The one-dimensional exponential model of [H–He–H–H]⁺

Four electrons on a continuous line repel by w(r) = exp(−r/2), in atomic units. Fixed nuclei of charges 1, 2, 1 and 1 at x = −2.75, −0.75, 0.75 and 2.75 attract each with v(x) = −exp(−|x + 2.75|/2) − 2 exp(−|x + 0.75|/2) − exp(−|x − 0.75|/2) − exp(−|x − 2.75|/2). E is the lowest singlet, and E′ the lowest triplet. Nuclear repulsion is not included.

Bounds, including those on v, orbital energies and Onsager's cost, are rounded outwards (lower ones down, upper ones up). Gaps and the percentage recovered come from the printed numbers.

Cutting the line at ±12 with Neumann conditions can only lower E, and v ≥ −0.020 outside. With one, two, three or four electrons out there, their repulsion dropped and the rest bounded as below, the energy is at least −5.279 − 0.020 = −5.299, −4.216 − 2 × 0.020 = −4.256, −2.412 − 3 × 0.020 = −2.472 or −4 × 0.020 = −0.080. So a lower bound for |x| < 12 holds on the whole line, up to −5.299.

At the nuclei, v(−2.75) = −1 − 2 exp(−1) − exp(−1.75) − exp(−2.75) = −1.973, v(−0.75) = −exp(−1) − 2 − exp(−0.75) − exp(−1.75) = −3.014, v(0.75) = −exp(−1.75) − 2 exp(−0.75) − 1 − exp(−1) = −2.486 and v(2.75) = −exp(−2.75) − 2 exp(−1.75) − exp(−1) − 1 = −1.779. Inside the cuts, orbitals 1 to 5 have energies of at least −2.412, −1.806, −1.393, −1.013, −0.605. Dropping w gives E ≥ −2 × 2.412 − 2 × 1.806 = −8.436.

Onsager: w is positive definite, so the four electrons with countercharges 0.8, 1.1, 0.9 and 0.7 at −2.75, −0.75, 0.75 and 2.75 have energy ≥ 0, self-terms included. In place of their repulsion, v becomes −0.2 exp(−|x + 2.75|/2) − 0.9 exp(−|x + 0.75|/2) − 0.1 exp(−|x − 0.75|/2) − 0.3 exp(−|x − 2.75|/2), at a cost of ½(4 + 0.8² + 1.1² + 0.9² + 0.7²)w(0) + 0.99w(1.5) + 1.51w(2) + 1.49w(3.5) + 0.56w(5.5) ≤ 4.893. The new levels inside the cuts give E ≥ −2 × 0.706 − 2 × 0.370 − 4.893 = −7.045, recovering 56% of w's effect (about 2.47).

A preliminary trial state gives E ≤ −5.96. Bazley's inequality w ≥ P[P(w + c)⁻¹P]⁻¹P − c holds for any projection P and shift c > 0. If P keeps the orbital products with energy under the cutoff −5.96 + 6c, all others stay at or above −5.96, and a finite matrix gives the bound. Projected singly, the pairs in the orbitals (1,1,2,2), even or odd under exchange, would trade means for harmonic means:
pair | number | ⟨w⟩ | 1/⟨1/(w + 0.02)⟩ − 0.02
(1,1) even | 1 | 0.646 | 0.559
(1,2) odd | 3 | 0.478 − 0.106 ≈ 0.372 | 0.301
(1,2) even | 1 | 0.478 + 0.106 ≈ 0.584 | 0.471
(2,2) even | 1 | 0.461 | 0.283
First order is about −8.436 + 0.646 + 3 × 0.372 + 0.584 + 0.461 ≈ −5.629. The cutoff −5.84 keeps 48 singlets and gives −6.005. The best trial state's main configurations in the first eight orbitals have these uncertified weights.
orbitals | energy | in that matrix's lowest state | in the best trial state
(1,1,2,2) | −2 × 2.412 − 2 × 1.806 = −8.436 | 0.6043 | 0.5990
(1,1,2,4) | −2 × 2.412 − 1.806 − 1.013 = −7.643 | 0.2335 | 0.2316
(1,2,2,3) | −2.412 − 2 × 1.806 − 1.393 = −7.417 | 0.0602 | 0.0657
(1,1,3,3) | −2 × 2.412 − 2 × 1.393 = −7.610 | 0.0547 | 0.0523
(1,1,2,3) | −2 × 2.412 − 1.806 − 1.393 = −8.023 | 0.0161 | 0.0163
(1,1,4,4) | −2 × 2.412 − 2 × 1.013 = −6.850 | 0.0092 | 0.0089
(1,1,3,5) | −2 × 2.412 − 1.393 − 0.605 = −6.822 | 0.0066 | 0.0059
all others | – | 0.0154 | 0.0203

Rayleigh–Ritz with walls at ±12 gives upper bounds, and gaps are relative to w's effect, 2.47.
c | cutoff | Neumann states | lower | upper | gap | time
0.02 | −5.84 | 48 | −6.005 | −5.963 | 1.7% | 50 ms
0.15 | −5.06 | 126 | −5.984 | −5.969 | 0.61% | 80 ms
0.3 | −4.16 | 323 | −5.9772 | −5.9704 | 0.28% | 0.14 s
0.5 | −2.96 | 906 | −5.9744 | −5.9709 | 0.14% | 0.58 s
So −5.9744 ≤ E ≤ −5.9709. The trial state has ⟨Σw⟩ ≈ 2.10 and largest natural occupations 1.986, 1.855, 0.141, 0.016, with 0.90, 1.28, 1.02 and 0.80 electrons nearest to x = −2.75, −0.75, 0.75 and 2.75.

The same method encloses the other state.
state | bound without w (inside the cuts) | main orbitals and weight | lower | upper | minus E
lowest triplet | −8.023 | (1,1,2,3), 69% | −5.8456 | −5.8422 | [0.1253, 0.1322]

Moving the four nuclei gives:
spacings | nuclear repulsion | that plus E | E′ − E
1, 0.5, 1 | 2w(0.5) + 3w(1) + 3w(1.5) + w(2.5) = 5.0808 | [−2.5189, −2.5130] | [0.3346, 0.3458]
1.5, 1, 1.5 | 2w(1) + 3w(1.5) + 3w(2.5) + w(4) = 3.6250 | [−3.1312, −3.1266] | [0.2260, 0.2390]
2, 1.5, 2 | 2w(1.5) + 3w(2) + 3w(3.5) + w(5.5) = 2.63362 | [−3.3408, −3.3372] | [0.1253, 0.1322]
2.5, 2, 2.5 | 2w(2) + 3w(2.5) + 3w(4.5) + w(7) = 1.9417 | [−3.3898, −3.3842] | [0.0556, 0.0668]
3.5, 3, 3.5 | 2w(3) + 3w(3.5) + 3w(6.5) + w(10) = 1.0906 | [−3.3401, −3.3323] | [0.0013, 0.0171]
So along this path the total has a local minimum between (2, 1.5, 2) and (3.5, 3, 3.5).